Is there a bond in the 8kπ state of OHe⁹⁺?

An electron in ℝ³ has H = −½Δ − 8/r_A − 2/r_B in atomic units, with A and B fixed R apart. In ξ = (r_A+r_B)/R and η = (r_B−r_A)/R, the level that becomes 8k in the united atom, 8kπ, has axial angular momentum m = 1, no node in ξ and 6 nodes in η. With its energy E(R), does W = E + 16/R have a well, or dip under its limit at infinite R?

Bounds are rounded outwards (lower ones down, upper ones up), with distances after "good to" rounded up. The percentage and the limit on t come from the printed numbers, and are rounded down.

The levels 2pπ, 3dπ, … differ only in η nodes and never cross. At large R the first 6 go to A's n = 2 to 7, so 8kπ ends at −1/2 on B (in a tie B's state is lower, as it feels the larger neighbour), with n = 2 and parabolic numbers n₁ = 0, n₂ = 0. There W ≈ −1/2 + 8/R + 12/R³ (uncertified), which repels at long range through the charges 8 and 1 of the fragments.

With E = −2p²/R², 2r_Ar_B(H−E) is the sum of X = −∂(ξ²−1)∂ + 1/(ξ²−1) + p²(ξ²−1) − 10Rξ on ξ > 1 and Y = −∂(1−η²)∂ + 1/(1−η²) + p²(1−η²) − 6Rη on |η| < 1. X's lowest eigenvalue α and Y's seventh β grow with p and cancel at the level, so 8kπ lies above a trial energy exactly when α + β > 0 there. On Laguerre and Legendre series, X and Y are diagonal plus a sum of squares. Dropping the squares beyond a cut gives exact floors under α and β, and zeroing the coefficients beyond it gives ceilings. At R = 48, cuts at N Laguerre and L Legendre terms give:
N | L | W ≥ | W ≤ | above −1/2?
2 | 16 | −3.541 | −0.143 | undecided
2 | 18 | −2.358 | −0.201 | undecided
2 | 20 | −1.367 | −0.255 | undecided
2 | 23 | −0.602 | −0.320 | undecided
2 | 26 | −0.337 | −0.333 | yes
3 | 26 | −0.334 | −0.333 | yes

By the virial theorem the product RE falls as R grows, with slope −⟨−½Δ⟩. So a floor under E at R keeps W ≥ −1/2 inwards as far as (RE + 16)/(−1/2). From R = 80:
E(80) ≥ −0.6, so RW ≥ 80×(−0.6) + 16 = −32, good to 64.
E(64) ≥ −0.625, so RW ≥ 64×(−0.625) + 16 = −24, good to 48.
E(48) ≥ −0.667, so RW ≥ 48×(−0.667) + 16 = −16.016, good to 33.
E(33) ≥ −0.729, so RW ≥ 33×(−0.729) + 16 = −8.057, good to 17.
E(17) ≥ −0.848, so RW ≥ 17×(−0.848) + 16 = 1.584, which isn't negative.
These 5 steps (60 ms) prove W ≥ −1/2 for all R ≤ 80. They exclude neither a well above −1/2 nor one beyond 80. The 8/R alone would allow steps of 8/(1/2) ≈ 16; the first is 16, and the shortest but the last 15.

At R = 48, E ≤ −0.6666 lies at least 0.166 under −1/2, which is at least 49.8% of the repulsion 16/48. Multiplying both charges by t and dividing R by t multiplies E by t² and the repulsion by t³, so 8kπ would dip under its limit for t < 0.498.